The ground-state spin of Fe₈ as a sulfide-bridged trigonal prism with both ends capped

All 8 sites are Fe²⁺ (s = 2). H = Σ J Sᵢ·Sⱼ over 15 bonds (model values, cm⁻¹):
J = 150 on 1–2, 1–3, 1–4, 5–8, 6–8, 7–8
J = 100 on 2–3, 2–4, 2–5, 3–4, 3–6, 4–7, 5–6, 5–7, 6–7
Without diagonalizing, which total spin from 0 to 16 has the least energy E(S)? M is the total Sᶻ.

Bounds are rounded outwards (lower ones down, upper ones up). Differences and the percentage come from the printed bounds.

Lieb–Mattis fails on the loop 1–2–3–1, with its 3 antiferromagnetic bonds. A best collinear state turns 3, 4, 5, 8 down and frustrates 1–2, 3–4, 5–8, 6–7, for an energy −7200 + 2×2000 = −3200 and |M| = 0.

S(A) sums the spins on the sites A, and a ⊗ b → c gives the sizes of two spins and of their sum. In a coupled state Sᵢ acts as gᵢS(A) (projection theorem), with g = 1 at first. Joining A to B adds the energy K times the product S(A)·S(B), where K = Σ J gᵢgⱼ over the bonds between them:
  Align S(2,3) to 4: g = 1/2, inner bonds 100×4 = 400.
  Align S(5,6) to 4: g = 1/2, inner bonds 100×4 = 400.
  S₁ with S(2,3), 2 ⊗ 4 → 2: product (6 − 6 − 20)/2 = −10, K = 2×150×(1/2) = 150, energy −1500; g scales by (6 − 10)/6 = −2/3 and 5/3.
  S(1,2,3) with S₇, 2 ⊗ 2 → 4: product (20 − 6 − 6)/2 = 4, K = 0, energy 0; g scales by 1/2 and 1/2.
  S(5,6) with S₈, 4 ⊗ 2 → 2: product (6 − 20 − 6)/2 = −10, K = 2×150×(1/2) = 150, energy −1500; g scales by (20 − 10)/6 = 5/3 and −2/3.
  S₄ with S(5,6,8), 2 ⊗ 2 → 4: product (20 − 6 − 6)/2 = 4, K = 0, energy 0; g scales by 1/2 and 1/2.
  S(1,2,3,7) with S(4,5,6,8), 4 ⊗ 4 → 0: product (0 − 20 − 20)/2 = −20, K = 2×150×(−1/3)×(1/2) + 4×100×(5/12)×(1/2) + 2×100×(5/12)×(5/12) + 100×(1/2)×(1/2) = 1675/18, energy −16750/9.
So min E ≤ 2×400 − 2×1500 − 16750/9 = −36550/9, with S = 0. A matrix-product state certifies E(0) ≤ −4322. Any sector with a lower bound above that is out.

Split H − 450M into solvable pieces, whose minima add up to a lower bound. M′ is a piece's own M:
  100 S₂·S₅ − 100M′ is least at 2 ⊗ 2 → 0: 100×(−6) − 100×0 = −600; likewise S₃·S₆ and S₄·S₇
  25 S(1,2,3)² − 100M′ is least at spin 1: 25×2 − 100×1 = −50; likewise S(1,2,4)², S(1,3,4)², S(5,6,8)², S(5,7,8)² and S(6,7,8)²
  25 S(1,2,3,4)² − 150M′ is least at spin 2: 25×6 − 150×2 = −150; likewise S(5,6,7,8)²
Bonds in several pieces get their full J: 3×50 = 150 on 1–2; 2×50 = 100 on 2–3 (and bonds equivalent by symmetry). The pieces' fields total 150 + 3×100 = 450 on every site. Subtract the squares' s(s+1) terms, 3900. The sum is −3×600 − 6×50 − 2×150 − 3900 = −6300, so at M = S, E(S) ≥ −6300 + 450S. That reaches −4322 at S ≈ 4.40, and excludes S ≥ 5.

A moment bound minimizes ⟨H⟩ requiring only ⟨O†O⟩ ≥ 0 for spin polynomials O of a given degree (at degree 3, scalars and vectors on connected sites), and that S² acts as S(S+1) in the moments used. Optimality adds two facts about a sector's lowest state: ⟨[H, Sᵢ·Sⱼ×Sₖ]⟩ = 0, and ⟨[O, [H, O]]⟩ ≥ 0 for O = Σ c Sᵢ·Sⱼ. Certified bounds on E(S) (costs are for S = 0), with a dash where one wasn't run:
S | multiplets | degree 1 (6 moments, <0.1 s) ≥ | degree 2 (59, 0.2 s) ≥ | + optimality (59, <0.1 s) ≥ | + degree 3 (305, 0.8 s) ≥ | trial ≤
0 | 1085 | −4950.1 | −4407.7 | −4390.6 | −4338.8 | −4322.0
1 | 3080 | −4868.2 | −4322.7 | −4305.7 | −4260.4 | −4228.8
2 | 4600 | −4704.6 | −4152.6 | – | – | –
3 | 5460 | −4459.1 | −3897.4 | – | – | –
4 | 5620 | −4131.9 | – | – | – | –
The spins not listed are already excluded.

Degree 1 removes S = 4; degree 2 removes S = 2 and 3; optimality removes S = 1. E(0) is enclosed to 16.8 cm⁻¹ (0.39% of 4322). So the ground state has S = 0, as the collinear state suggests. The lowest level of another spin lies between −4260.4 + 4322 = 61.6 and −4228.8 + 4338.8 = 110 cm⁻¹ higher.

Uncertified, symmetrized ⟨Sᵢ·Sⱼ⟩ at S = 0 in the last relaxation (trial state in brackets), for one bond of each symmetry class: −2.70 (−2.70) on 1–2, −0.65 (−0.62) on 2–3, −5.06 (−5.08) on 2–5.